³²P in the d5/2–s1/2–d3/2 shell model with a quadrupole force, spin 6

³²P is modelled as seven protons and nine neutrons outside an inert ¹⁶O core, in the finite basis of the orbits 0d5/2, 1s1/2 and 0d3/2 at ε = 0, 0.9 and 5.1 MeV. They interact only through the force −0.2 MeV·(r₁r₂/b²)² P₂(cos θ₁₂) between distinct nucleons, for oscillator orbitals of length b. Bound E, the lowest of the 1,964 levels with spin I = 6.

Bounds are rounded outwards (lower ones down, upper ones up). Gaps come from the printed numbers.

Diagonal elements of the interaction V, in MeV:
d5/2–d5/2, J = 0…5: −0.56, −0.37, −0.06, 0.23, 0.28, −0.20
d5/2–s1/2, J = 2, 3: 0.08, −0.40 (T = 0) and −0.08, 0.40 (T = 1)
d5/2–d3/2, J = 1…4: −0.43, 0.15, 0.22, −0.20 (T = 0) and −0.35, −0.04, 0.40, −0.08 (T = 1)
s1/2–s1/2, J = 0, 1: 0, 0
s1/2–d3/2, J = 1, 2: −0.40, −0.08 (T = 0) and 0.40, 0.08 (T = 1)
d3/2–d3/2, J = 0…3: −0.49, −0.10, 0.29, −0.10
Between J = 0 pairs in d5/2, s1/2, d3/2, V ≈ [−0.56, −0.69, −0.17; −0.69, 0, −0.57; −0.17, −0.57, −0.49].

Average over all determinants of protons (d5/2)⁶ (s1/2)¹, neutrons (d5/2)⁶ (s1/2)² (d3/2)¹. Pair counts times means of the unrounded V, isospin 0 then 1, are 21·(−0.080) + 45·0.112 for d5/2–d5/2, 9·(−0.200) + 27·0.200 for d5/2–s1/2, 3·(−0.035) + 9·0.035 for d5/2–d3/2 and 0.5·(−0.200) + 2.5·0.200 for s1/2–d3/2, with a mean of 0 for the other 3 pairs. With Σε = 7.8, this centroid, taken without regard to spin, is 15.37.

H is the sum over 120 pairs of V + (ε₁ + ε₂)/15, whose lowest eigenvalues, with their (J, T), are at least −1.150 (0, 1), −1.114 (1, 0), −0.845 (3, 0), −0.745 (2, 1), −0.650 (2, 0) and −0.541 (1, 0). So E ≥ 120·(−1.150) ≥ −138.00. By Yang's bound one pair state holds at most 16·10/(2·24) = 10/3 pairs, so filling the multiplets gives E ≥ 10·(−1.150) + 10·(−1.114) + (70/3)·(−0.845) + 50·(−0.745) + (50/3)·(−0.650) + 10·(−0.541) ≥ −95.85.

Minimizing ⟨H⟩ over two-body density matrices that obey necessary conditions gives a lower bound. Coupled to good angular momentum, the matrix has 63 entries, with ⟨I²⟩ = 42 (which fixes the spin only on average) and ⟨T²⟩ ≥ 2. D, Q and G require ⟨O†O⟩ ≥ 0 for O = aa, a†a† and a†a, and T1 and T2 require ⟨O†O + OO†⟩ ≥ 0 for a†a†a† and a†a†a, in blocks labelled by the rank and isospin of O. Where a row's optimum clearly violates a block not yet imposed, one is named. The last row gives up isospin averaging, to fix exactly Z = 7 valence protons.
conditions | blocks, largest size | E ≥ | gap | violated eigenvalue | time
D | 10, 5 | −84.95 | 7990% | G(1, 0): −22 | 30 ms
DQ | 20, 5 | 6.61 | 1001% | G(1, 0): −2.0 | 50 ms
DG | 22, 8 | 13.97 | 439% | Q(1, 0): −0.12 | 70 ms
DQG | 32, 8 | 16.46 | 249% | T2(1/2, 1/2): −0.083 | 90 ms
+T1 | 45, 22 | 16.73 | 228% | T2(1/2, 1/2): −0.055 | 0.2 s
+T2 | 60, 66 | 17.42 | 176% | – | 1 s
+sharp Z | 64, 130 | 18.19 | 117% | – | 13 s
From above, diagonalization (4,239 states, 0.9 s) gives 19.72. So 18.19 ≤ E ≤ 19.72 MeV, with the lower bound from the +sharp Z row, whose own certificate isn't printed. Gaps to that upper bound are shares of 1.31 MeV, the depth of V's lowest eigenvalue.

In the trial state, the DQG certificate's squares make up its gap of 3.26 MeV (Q 52%, G 46%, D 2%). Of its 12 G blocks, these matter most. Listed, from unrounded values, are the lowest eigenvalue at the DQ optimum, the MeV lost if the block is dropped, its squares' value in the trial state, and the main transitions in its leading square.
block | eigenvalue | loss | value | transitions
(1, 0) | −2.02 | 1.8 | 0.44 | 93% d3/2→d5/2
(2, 0) | −1.72 | 1.2 | 0.57 | 53% d3/2→d5/2, 22% d3/2→s1/2, 14% d5/2→s1/2
(1, 1) | −0.72 | 0.68 | 0.47 | 71% d3/2→d5/2, 17% d5/2→d5/2, 5% s1/2→s1/2

The orbits' occupations (uncertified), and the number of pairs in the fullest J = 0 isotriplet:
optimum | d5/2 | s1/2 | d3/2 | pairs
DQ | 9.83 | 2.26 | 3.91 | 13.58
DQG | 10.82 | 3.70 | 1.48 | 2.85
+T1 | 10.73 | 3.68 | 1.59 | 2.80
+T2 | 10.61 | 3.73 | 1.66 | 2.72
diagonalization | 10.74 | 3.11 | 2.15 | 2.37

With ⟨H⟩ ≤ 19.72 added, the last rung proves that the lowest state has, on average, 9.47 to 11.20 nucleons in d5/2, 2.22 to 4.00 in s1/2 and 1.48 to 3.20 in d3/2. So d5/2 holds at least 0.80 fewer than the 12 of simple filling.